Weighted clusters for a Kitaev–Heisenberg-type model on the hyperoctagon lattice, K = −1, J = 0.1

Spins 1/2 with Pauli matrices σ = (X, Y, Z) sit on the infinite hyperoctagon lattice (the cubic three-coordinated net (10,3)-a). Its 3D cell has four sites (A1 to A4), and A4(1,0,0) is A4 shifted by (1,0,0) cells. Each cell's six bonds are equivalent, with K = −1: x-bonds A1–A2, A3–A4(1,0,0); y-bonds A1–A3(0,1,0), A2–A4; z-bonds A1–A4(0,0,−1), A2–A3.
H = Σ K σᵞᵢσᵞⱼ + J Σ σᵢ·σⱼ counts each bond once, with J = 0.1. Here γ is the bond's own axis. Bound the ground-state energy per site, e.

Bounds are rounded outwards (lower ones down, upper ones up), and a tiny safety margin can shift even round values. Unless stated otherwise, gaps and percentages come from the printed numbers.

Let k be the mean of ⟨σᵞσᵞ⟩ over the bonds and c that of ⟨σ·σ⟩ over the bonds. Then e = −1.5 k + 0.15 c. A symmetry that permutes the bonds' axes permutes X, Y and Z with them, by a rotation that includes time reversal if the permutation is odd. One bond is diagonal in Bell states, with levels 0.7, 1.1, −0.9, −0.9. Term by term, e ≥ −(3/2) × 0.9 = −1.3500.

Any state bounds e from above. These repeat a unit along the given cell vectors, perhaps with commuting or disjoint gates on top, so that interval arithmetic can evaluate them on the infinite lattice.
optimized unit | repeated by | e ≤
four unentangled spins | (1,0,0) (0,1,0) (0,0,1) | −0.55 + 10⁻⁶
four spins with 6 commuting gates exp(−iθSᶻSᶻ), one a bond, in local axes | (1,0,0) (0,1,0) (0,0,1) | −0.6966
one 16-site cluster | (1,2,1) (1,1,−1) (1,0,1) | −0.6867
one 16-site cluster joined by four 4-site gates | (1,1,2) (1,−1,0) (0,1,−1) | −0.7075

For Anderson's cluster bound, spread one cell's total couplings, −6 for k and 0.6 for c, over the matching terms in a cluster, to make an operator W. Averaged over its symmetry copies, ⟨W⟩ = 4e in the ground state, so e ≥ λ/4 for its lowest eigenvalue λ. The weights can be tuned, and other terms added with weights that cancel over equivalent places, since neither changes that average. These are six of 27 clusters tried with tuned weights, each the best trade-off of bound and simplicity in its size range, except V, picked as a weaker contrast:
I, A1 with its three neighbours: A1, A2, A3(0,1,0), A4(0,0,−1)
II, a bond with its four neighbours: A1, A2, A3, A4, A3(0,1,0), A4(0,0,−1)
III, A1 with its three neighbours and four further sites: A1, A2, A3(0,1,0), A4(0,0,−1), A2(0,1,0), A2(0,0,−1), A3(−1,0,−1), A4(1,1,0)
IV, A1 with its three neighbours and six further sites: A1, A2, A3(0,1,0), A4(0,0,−1), A3, A4, A2(0,1,0), A2(0,0,−1), A3(−1,0,−1), A4(1,1,0)
V, a bond with its four neighbours and four further sites: A1, A2, A3, A4, A3(0,1,0), A4(0,0,−1), A1(0,−1,0), A1(0,0,1), A2(0,1,0), A2(0,0,−1)
VI, A1 with its three neighbours and eight further sites: A1, A2, A3(0,1,0), A4(0,0,−1), A2(0,1,0), A2(0,0,−1), A3(−1,0,−1), A4(1,1,0), A3, A4, A3(−1,0,0), A4(1,0,0)

The table has certified lower bounds on e, with the number of free weights in brackets. The gap is from a row's best bound to the best trial state's energy, relative to that energy's magnitude, 0.7075.
cluster | sites | bonds | equal weights | tuned weights | added pair terms | added four-site terms | gap | seconds
I | 4 | 3 | −0.8229 | none free | none free | none free | 16% | <0.1
II | 6 | 5 | −0.8461 | −0.8005 (2) | −0.7891 (7) | −0.7891 (14) | 12% | 0.3
III | 8 | 7 | −0.8457 | −0.7844 (6) | −0.7741 (31) | not run | 9.4% | 0.8
IV | 10 | 9 | −0.7971 | −0.7678 (2) | −0.7529 (10) | not run | 6.4% | 0.9
V | 10 | 9 | −0.9075 | −0.7950 (4) | −0.7839 (22) | not run | 11% | 2
VI | 12 | 11 | −0.8570 | −0.7669 (10) | −0.7514 (82) | not run | 6.2% | 48
On VI, tuned weights close 60% of the gap from −0.8570 and added pair terms 10%. The 8 sites of III beat the 10 of V by 0.0098.

Number the sites of IV from 1 to 10. Each row's terms share its weight evenly.
for | terms | equal weight | mean in a ground state of that W | tuned weight
k | 1–2, 1–3, 1–4 | −2 | 0.421 | −3.4
k | 2–5, 2–6, 3–7, 3–10, 4–8, 4–9 | −4 | 0.629 | −2.6
c | 1–2, 1–3, 1–4 | 0.2 | 0.086 | 0.3
c | 2–5, 2–6, 3–7, 3–10, 4–8, 4–9 | 0.4 | 0.387 | 0.3
Equal weights let k be 0.421 on 1–2 but 0.629 on the equivalent 2–5. Tuning gives these two terms the weights −1.1 and −0.43, and both means become 0.543 in a mixture of the tuned W's lowest states. With these rounded weights, interval Cholesky factorization proves W ≥ −3.0714, so e ≥ −0.7679. The table's −0.7678 comes from a separate certificate, with the weights tuned to seven decimals.

That optimum still tells apart operators that the lattice makes equivalent. Added terms equalize the sets (a) and (b) in turn, each the best of up to four tried, using five of the eight further free weights.
set | added terms | mean just before its turn | weight
(a) | X₁X₅, X₁X₆, Y₁Y₇, Y₁Y₁₀, Z₁Z₈, Z₁Z₉ | −0.122 | 0.29
(a) | X₁X₉, X₁X₁₀, Y₁Y₆, Y₁Y₈, Z₁Z₅, Z₁Z₇ | −0.321 | −0.46
(a) | X₂X₃, X₂X₄, Y₂Y₃, Y₃Y₄, Z₂Z₄, Z₃Z₄ | −0.179 | 0.27
(a) | X₇X₁₀, X₈X₉, Y₅Y₆, Y₈Y₉, Z₅Z₆, Z₇Z₁₀ | −0.332 | −0.1
(b) | X₁X₃, X₁X₄, Y₁Y₂, Y₁Y₄, Z₁Z₂, Z₁Z₃ | −0.100 | 0.23
(b) | X₂X₅, X₂X₆, Y₃Y₁₀, Y₃Y₇, Z₄Z₈, Z₄Z₉ | −0.156 | −0.24
(b) | X₃X₇, X₄X₈, Y₂Y₅, Y₄Y₉, Z₂Z₆, Z₃Z₁₀ | −0.045 | 0.01
The four earlier weights are now −3.67, −2.33, 0.54, 0.06. With this rounding, W ≥ −3.0144, so e ≥ −0.7536, a gain of 0.0143. With unrounded weights, the two steps bring 87% and 13% of the gain. The table's −0.7529 comes from a separate certificate, with all ten free weights tuned to seven decimals.

The best lower bound is the table's entry for VI with added pair terms, whose certificate isn't printed. So −0.7514 ≤ e ≤ −0.7075, which is 0.1575 to 0.2014 below the unentangled state's −0.55. Diagonalizing 16 sites with periods (1,2,1) (1,0,1) (1,0,−1) gives an uncertified −0.7409.
uncertified mean | optimum of cluster VI | best trial state | difference × coefficient in e
k | 0.5379 | 0.4902 | 0.0716
c | 0.3704 | 0.1847 | −0.0279
The last column adds up to 0.0437, which differs from cluster VI's gap of 0.0439 owing to rounding.

Retuning cluster IV, without added terms, at other values of J gives these bounds, beside its uncertified means:
J | e ≥ | k | c
−0.5 | −1.4338 | 0.51 | 0.89
−0.3 | −1.1728 | 0.53 | 0.84
−0.1 | −0.9309 | 0.54 | 0.76
0.3 | −0.7102 | 0.49 | 0.05
0.5 | −0.7501 | 0.33 | −0.33
0.9 | −1.3600 | −0.43 | −1.48
Used as a trial state at another J, the original ground state has energy e + (1.5 c)(J − 0.1), which can't be below that row's bound. Since e ≤ −0.7075, J = 0.3 gives c ≥ (−0.7102 + 0.7075)/0.3 ≥ −0.009 and J = −0.1 gives c ≤ (−0.9309 + 0.7075)/(−0.3) ≤ 0.745.